BC¹⁰⁺ at a bond length of 1.5, 4dπ state: a lower bound for an excited state, by cutting at its nodes

An electron moves around two fixed nuclei on the z axis: A, of charge 6, at z = −0.75, and B, of charge 5, at z = 0.75. Its distances are a from A and b from B. In atomic units, without the constant Coulomb energy between A and B,
  H = −∇²/2 + V, with V = −6/a − 5/b.
Use the prolate spheroidal coordinates λ = 2(a + b)/3 and μ = 2(a − b)/3, and let p = λ² − μ², so that λ ≥ 1, −1 ≤ μ ≤ 1 and V = 4μ/(3p) − 44λ/(3p). The eigenfunctions with angular momentum 1 about the axis can be taken to be (x + iy) times a function of λ times a function of μ. E is the energy of the one with one node in λ and one node in μ, named here by its united-atom limit. Numerically, E ≈ −3.58448 (computed). The task is to prove E ≥ −3.587 without a basis set.

With the factor x + iy taken out, 1.125p(H + 3.587) acts as the sum of
  L = −(λ² − 1)∂²/∂λ² − 4λ∂/∂λ + 4.035375λ² − 16.5λ and
  M = −(1 − μ²)∂²/∂μ² + 4μ∂/∂μ + 1.5μ − 4.035375μ².
Let F be L's eigenvalue with one node, and G be M's with one node. If −3.587 is replaced by a higher energy, F + G falls, because p > 0, and it vanishes at E. So the claim is that F + G ≥ 0. Numerically F ≈ −2.2813 and G ≈ 2.2942, so the two lower bounds can afford to lose 0.0129 between them.

To bound an eigenvalue with n nodes, cut the range at any n points. Vanishing there is n conditions, so by the min–max principle the eigenvalue is at least the lowest of the pieces' own lowest eigenvalues, for functions that vanish at the cuts. Nothing is lost if the cuts are at the true nodes. By Barta's inequality, a piece's lowest eigenvalue is at least the infimum of w = Lφ/φ, or Mφ/φ, for any smooth φ that is positive inside it. Take φ to be exp(−S) times a factor that vanishes at the cuts, with separate coefficients in S on each piece. Each round works on one variable, and first tries moving its cuts, if any are free to move. If there are none, or that wins back too little of the loss, it adds a term instead. The terms to try are drawn at random from a short list, with some constants sized from the computed mean of λ on its outermost piece. They are judged by the total over the pieces, since moving the cuts can share out a gain. Optimized values are only computed. The losses come from the printed numbers, as does the final percentage, which is rounded up.

A hydrogen-like 4d orbital with this energy has its radial node at r ≈ 1.12. At that distance from the axis in the midplane, λ = √(1 + 16r²/9), so first cut at λ = 1.8.
On 1 ≤ λ ≤ 1.8, with φ = (1.8 − λ) exp(−αλ),
  w = −α²(λ² − 1) + (4α − 16.5)λ + 4.035375λ² − 2α(λ² − 1)/(1.8 − λ) + 4λ/(1.8 − λ).
The best choice is α ≈ 1.47, for which inf w ≈ −2.14.
On λ ≥ 1.8, with φ = (λ − 1.8) exp(−αλ),
  w = −α²(λ² − 1) + (4α − 16.5)λ + 4.035375λ² + 2α(λ² − 1)/(λ − 1.8) − 4λ/(λ − 1.8).
The best choice is α ≈ 1.70, for which inf w ≈ −3.25.

First cut μ at the node of the united atom's spherical harmonic, μ = 0.
On −1 ≤ μ ≤ 0, with φ = −μ exp(−αμ),
  w = 2α(1 − μ²)/μ + 4 − α²(1 − μ²) + (1.5 − 4α)μ − 4.035375μ².
The best choice is α ≈ 0.000, for which inf w ≈ −1.5.
On 0 ≤ μ ≤ 1, with φ = μ exp(−αμ),
  w = 2α(1 − μ²)/μ + 4 − α²(1 − μ²) + (1.5 − 4α)μ − 4.035375μ².
The best choice is α ≈ 0.000, for which inf w ≈ 1.5.

Round 1. The bounds lose 0.97 on F and 3.8 on G, so work on G. The lowest piece is −1 ≤ μ ≤ 0. A piece's level rises as it shrinks, so adjust the cut numerically, towards equal bounds. Rounded, the new cut is at μ = −0.12, and inf w on the pieces is −0.02 and 0.06.

Round 2. The bounds lose 0.97 on F and 2.3 on G, so work on G. An attempt to move the cut gains little. The piece whose bound is furthest below its own computed level is −0.12 ≤ μ ≤ 1, where the best S is about 0.244μ, for which w is 4.0, 3.9, 3.4, 2.1 and 0.8 at μ = −0.1, 0.2, 0.4, 0.7 and 0.9. Try another term in S:
  term | inf w on each piece
  ln(1 + μ²) | 1.68, 2.11
  1/(2 + μ) | 1.73, 2.38
  μ³ | 1.75, 2.12
Keep 1/(2 + μ), which has the highest total, so that S = αμ + β/(2 + μ).

Round 3. The bounds lose 0.97 on F and 0.56 on G, so work on F. The lowest piece is λ ≥ 1.8. A piece's level rises as it shrinks, so adjust the cut numerically, towards equal bounds. Rounded, the new cut is at λ = 1.846, and inf w on the pieces is −2.73 and −2.72.

Round 4. The bounds lose 0.45 on F and 0.56 on G, so work on G. The lowest piece is −1 ≤ μ ≤ −0.12. A piece's level rises as it shrinks, so adjust the cut numerically, towards equal bounds. Rounded, the new cut is at μ = −0.166, and inf w on the pieces is 2.134 and 2.141.

Round 5. The bounds lose 0.45 on F and 0.16 on G, so work on F. An attempt to move the cut gains little. The piece whose bound is furthest below its own computed level is λ ≥ 1.846, where the best S is about 1.69λ, for which w is 11.23, −2.01, −2.53, 7.35 and 64.79 at λ = 1.9, 2.4, 3.3, 5.7 and 10.3. Try another term in S:
  term | inf w on each piece
  1/(1 + λ) | −2.516, −2.064
  ln(5 + λ) | −2.541, −2.416
  1/λ | −2.554, −2.208
Keep 1/(1 + λ), which has the highest total, so that S = αλ + β/(1 + λ).

Round 6. The bounds lose 0.23 on F and 0.16 on G, so work on F. The lowest piece is 1 ≤ λ ≤ 1.846. A piece's level rises as it shrinks, so adjust the cut numerically, towards equal bounds. Rounded, the new cut is at λ = 1.831, and inf w on the pieces is −2.334 and −2.323.

Round 7. The bounds lose 0.053 on F and 0.16 on G, so work on G. An attempt to move the cut gains little. The piece whose bound is furthest below its own computed level is −1 ≤ μ ≤ −0.166, where the best S is about 0.091μ − 0.84/(2 + μ), for which w is 2.66, 2.13, 2.37, 2.76 and 3.11 at μ = −0.96, −0.77, −0.58, −0.4 and −0.23. Try another term in S:
  term | inf w on each piece
  μ⁶ | 2.278, 2.224
  ln(2 − μ) | 2.318, 2.256
  1/(2 − μ) | 2.315, 2.249
  μ³ | 2.199, 2.264
  μ⁴ | 2.292, 2.248
Keep ln(2 − μ), which has the highest total, so that S = αμ + β/(2 + μ) + γ ln(2 − μ).

Round 8. The bounds lose 0.053 on F and 0.038 on G, so work on F. An attempt to move the cut gains little. The piece whose bound is furthest below its own computed level is λ ≥ 1.831, where the best S is about 1.84733λ + 2.33/(1 + λ), for which w is −2.135, −2.221, −2.315, 0.306 and 22.806 at λ = 1.9, 2.4, 3.3, 5.7 and 10.3. Try another term in S:
  term | inf w on each piece
  ln(5 + λ) | −2.325, −2.256
  1/(5 + λ) | −2.324, −2.232
  λ² | −2.325, −2.323
  ln(λ) | −2.325, −2.269
  ln(1 + λ) | −2.324, −2.232
On the unbounded piece, λ² or λ³ would send w to −∞, so neither is ever used there, and the last entry in such a row is just the old bound.
Keep ln(1 + λ), whose unrounded total is as high as any, so that S = αλ + β/(1 + λ) + γ ln(1 + λ).

Round 9. The bounds lose 0.043 on F and 0.038 on G, so work on F. The lowest piece is 1 ≤ λ ≤ 1.831. A piece's level rises as it shrinks, so adjust the cut numerically, towards equal bounds. Rounded, the new cut is at λ = 1.82758, and inf w on the pieces is −2.2815 and −2.2814.

Round 10. The bounds lose 0.0002 on F and 0.038 on G, so work on G. The lowest piece is −0.166 ≤ μ ≤ 1. A piece's level rises as it shrinks, so adjust the cut numerically, towards equal bounds. Rounded, the new cut is at μ = −0.1612, and inf w on the pieces is 2.2787 and 2.2787.

Round 11. The bounds lose 0.0002 on F and 0.016 on G, so work on G. An attempt to move the cut gains little. The piece whose bound is furthest below its own computed level is −0.1612 ≤ μ ≤ 1, where the best S is about −0.102μ − 2.7/(2 + μ) + 0.58 ln(2 − μ), for which w is 4.339, 2.281, 2.293, 2.280 and 2.322 at μ = −0.1, 0.2, 0.4, 0.7 and 0.9. Try another term in S:
  term | inf w on each piece
  1/(2 − μ) | 2.2832, 2.2938
  ln(2 + μ) | 2.2821, 2.2978
  μ⁴ | 2.2811, 2.2932
Keep ln(2 + μ), which has the highest total, so that S = αμ + β/(2 + μ) + γ ln(2 − μ) + δ ln(2 + μ).

Round 12. The bounds lose 0.0002 on F and 0.012 on G, so work on G. The lowest piece is −1 ≤ μ ≤ −0.1612. A piece's level rises as it shrinks, so adjust the cut numerically, towards equal bounds. Rounded, the new cut is at μ = −0.1624, and inf w on the pieces is 2.2919 and 2.2922.

The bounds are now about −2.2815 and 2.2919, whose sum is safely positive. So it is enough to prove F ≥ −2.287 and G ≥ 2.287. On each piece, try subsets of the terms, and keep the fewest that leave room for rounding. Round their coefficients one at a time, optimizing the rest again. With these rounded coefficients, each piece's inequality is one for a polynomial on an interval, and is proved by Bernstein subdivision:
  1 ≤ λ ≤ 1.82758: φ = (1.82758 − λ) exp(−S) with S = 1.993λ + 0.62/(1 + λ) − ln(1 + λ) gives w ≥ −2.287
  λ ≥ 1.82758: φ = (λ − 1.82758) exp(−S) with S = 2.0056λ + 0.52/(1 + λ) − 1.07 ln(1 + λ) gives w ≥ −2.287
  −1 ≤ μ ≤ −0.1624: φ = (−0.1624 − μ) exp(−S) with S = 1.573μ + 2.9 ln(2 − μ) + 0.16 ln(2 + μ) gives w ≥ 2.287
  −0.1624 ≤ μ ≤ 1: φ = (0.1624 + μ) exp(−S) with S = −2.248μ + 5.78/(2 + μ) + 0.13 ln(2 − μ) + 8 ln(2 + μ) gives w ≥ 2.287
Hence F + G ≥ 0, and E ≥ −3.587, which is within 0.071% of the computed E.